A one-dimensional mixture of two Bose gases and two Fermi gases with contact repulsion

Spinless particles fill an infinite line, with ħ = 1, total density 1 and pair potentials λc δ(x − x′). We bound the ground-state energy per particle, E, at λ = 0.02, 0.2, 1 and 10.

Species | Density | Mass | c with A | c with B | c with C | c with D
A (boson) | 0.1 | 1 | 4 | 3 | 1 | 2
B (boson) | 0.4 | 1 | 3 | 8 | 8 | 2
C (fermion) | 0.3 | 1 | 1 | 8 | – | 4
D (fermion) | 0.2 | 1 | 2 | 2 | 4 | –

Bounds on E and e(γ) are rounded outwards (lower ones down, upper ones up). Gaps come from the printed numbers.

A Lieb–Liniger gas of density n, inverse mass μ and coupling g has the energy density μn³e(γ)/2, with γ = g/(μn). Here e rises from γ at weak coupling to π²/3, and is enclosed from its integral equation, at the unrounded γ. The lowest state of any symmetry is bosonic, so this is a lower bound for any set of species that share μ and g. Split H into such pieces, where the μ's of those that hold a species add to at most its 1/mass, and the g's of those that hold a pair to at most its λc. The pieces' energies add to a lower bound. Like fermions never meet, so their coupling counts as ∞.

λ | Piece | n | μ | g | γ | e(γ) ≥ | Energy
0.02 | ABCD | 1 | 0.024 | 0.02 | 0.833 | 0.55472 | 0.00666
0.02 | BCD | 0.9 | 0.022 | 0.02 | 1.01 | 0.64407 | 0.00516
0.02 | AB | 0.5 | 0.88 | 0.0397 | 0.0902 | 0.079252 | 0.00436
0.02 | AD | 0.3 | 0.013 | 0.02 | 5.13 | 1.7897 | 0.00031
0.02 | BC | 0.7 | 0.074 | 0.0803 | 1.55 | 0.88256 | 0.01120
0.02 | CD | 0.5 | 0.016 | 0.04 | 5.00 | 1.7688 | 0.00177
0.02 | A | 0.1 | 0.083 | 0.0003 | 0.0361 | 0.033313 | 1×10⁻⁶
0.02 | C | 0.3 | 0.864 | ∞ | ∞ | 3.2898 | 0.03837
0.02 | D | 0.2 | 0.925 | ∞ | ∞ | 3.2898 | 0.01217
So E ≥ 0.0800. Unused coupling: AB 0.0003, BC 0.0397.
0.2 | ABCD | 1 | 0.16 | 0.2 | 1.25 | 0.7557 | 0.0605
0.2 | BCD | 0.9 | 0.13 | 0.2 | 1.71 | 0.9447 | 0.0448
0.2 | AB | 0.5 | 0.087 | 0.032 | 0.736 | 0.5023 | 0.0027
0.2 | AD | 0.3 | 0.13 | 0.2 | 5.13 | 1.789 | 0.0031
0.2 | BC | 0.7 | 0.618 | 1.168 | 2.70 | 1.270 | 0.1346
0.2 | CD | 0.5 | 0.087 | 0.4 | 9.20 | 2.250 | 0.0122
0.2 | A | 0.1 | 0.623 | 0.368 | 5.91 | 1.905 | 0.0006
0.2 | C | 0.3 | 0.005 | ∞ | ∞ | 3.289 | 0.0002
0.2 | D | 0.2 | 0.493 | ∞ | ∞ | 3.289 | 0.0065
So E ≥ 0.265. Unused coupling: AB 0.368, BC 0.032.
1 | ABCD | 1 | 0.25 | 1 | 4.00 | 1.584 | 0.1980
1 | BCD | 0.9 | 0.21 | 1 | 5.29 | 1.815 | 0.1389
1 | AD | 0.3 | 0.54 | 1 | 6.17 | 1.941 | 0.0141
1 | BC | 0.7 | 0.54 | 6 | 15.9 | 2.604 | 0.2412
1 | A | 0.1 | 0.21 | 2 | 95.2 | 3.155 | 0.0003
So E ≥ 0.592. Unused coupling: AB 2, CD 2.
10 | ABCD | 1 | 0.71 | 10 | 14.1 | 2.5348 | 0.8999
10 | BCD | 0.9 | 0.287 | 10 | 38.7 | 2.9755 | 0.3113
10 | A | 0.1 | 0.29 | 30 | 1030 | 3.2771 | 0.0005
10 | B | 0.4 | 0.003 | 60 | 50000 | 3.2884 | 0.0003
10 | C | 0.3 | 0.003 | ∞ | ∞ | 3.2898 | 0.0001
10 | D | 0.2 | 0.003 | ∞ | ∞ | 3.2898 | 0.00004
So E ≥ 1.212. Unused coupling: AB 20, AD 10, BC 60, CD 20.

From above, a group of species shares one Lieb–Liniger wavefunction, with μ averaged over its particles and g over its pairs. Groups that overlap are independent, and add the mean field λc n n′ for each two of their species. Separate domains divide the line; n is then the density inside one, and its energy is weighted by its share.

λ | Group | Domain (share) | n | μ | g | γ | e(γ) ≤ | Energy
0.02 | A | 1 (1) | 0.1 | 1 | 0.08 | 0.800 | 0.5372 | 0.00027
0.02 | B | 1 (1) | 0.4 | 1 | 0.16 | 0.400 | 0.3030 | 0.00970
0.02 | C | 1 (1) | 0.3 | 1 | ∞ | ∞ | 3.290 | 0.04442
0.02 | D | 1 (1) | 0.2 | 1 | ∞ | ∞ | 3.290 | 0.01316
Mean field adds 0.03100, so E ≤ 0.0986.
0.2 | AB | 1 (1) | 0.5 | 1 | 1.248 | 2.50 | 1.211 | 0.0757
0.2 | C | 1 (1) | 0.3 | 1 | ∞ | ∞ | 3.290 | 0.0444
0.2 | D | 1 (1) | 0.2 | 1 | ∞ | ∞ | 3.290 | 0.0132
Mean field adds 0.2860, so E ≤ 0.420.
1 | A | 1 (0.43) | 10/43 | 1 | 4 | 17.2 | 2.648 | 0.0072
1 | C | 1 (0.43) | 30/43 | 1 | ∞ | ∞ | 3.290 | 0.2402
1 | B | 2 (0.57) | 40/57 | 1 | 8 | 11.4 | 2.401 | 0.2365
1 | D | 2 (0.57) | 20/57 | 1 | ∞ | ∞ | 3.290 | 0.0405
Mean field adds 0.3505, so E ≤ 0.875.
10 | AB | 1 (0.49) | 50/49 | 1 | 62.4 | 61.2 | 3.086 | 0.8033
10 | CD | 2 (0.51) | 50/51 | 1 | ∞ | ∞ | 3.290 | 0.7906
So E ≤ 1.594.

Method | λ = 0.02 | λ = 0.2 | λ = 1 | λ = 10
E ≥, pieces of one species (0.04 s per λ) | 0.0675 | 0.109 | 0.146 | 0.162
E ≥, pieces of up to two species (0.1 s) | 0.0757 | 0.224 | 0.442 | 0.586
E ≥, pieces of up to three species (0.1 s) | 0.0796 | 0.262 | 0.574 | 1.013
E ≥, pieces of up to four species (0.2 s) | 0.0800 | 0.265 | 0.592 | 1.212
E ≤, all independent | 0.0986 | 0.420 | 1.697 | 15.663
E ≤, one group | 1.6450 | 1.645 | 1.645 | 1.645
E ≤, all apart | 0.3929 | 0.803 | 1.276 | 1.599
E ≤, best grouping | 0.0986 | 0.420 | 0.875 | 1.594
best gap/upper bound | 19% | 37% | 32% | 24%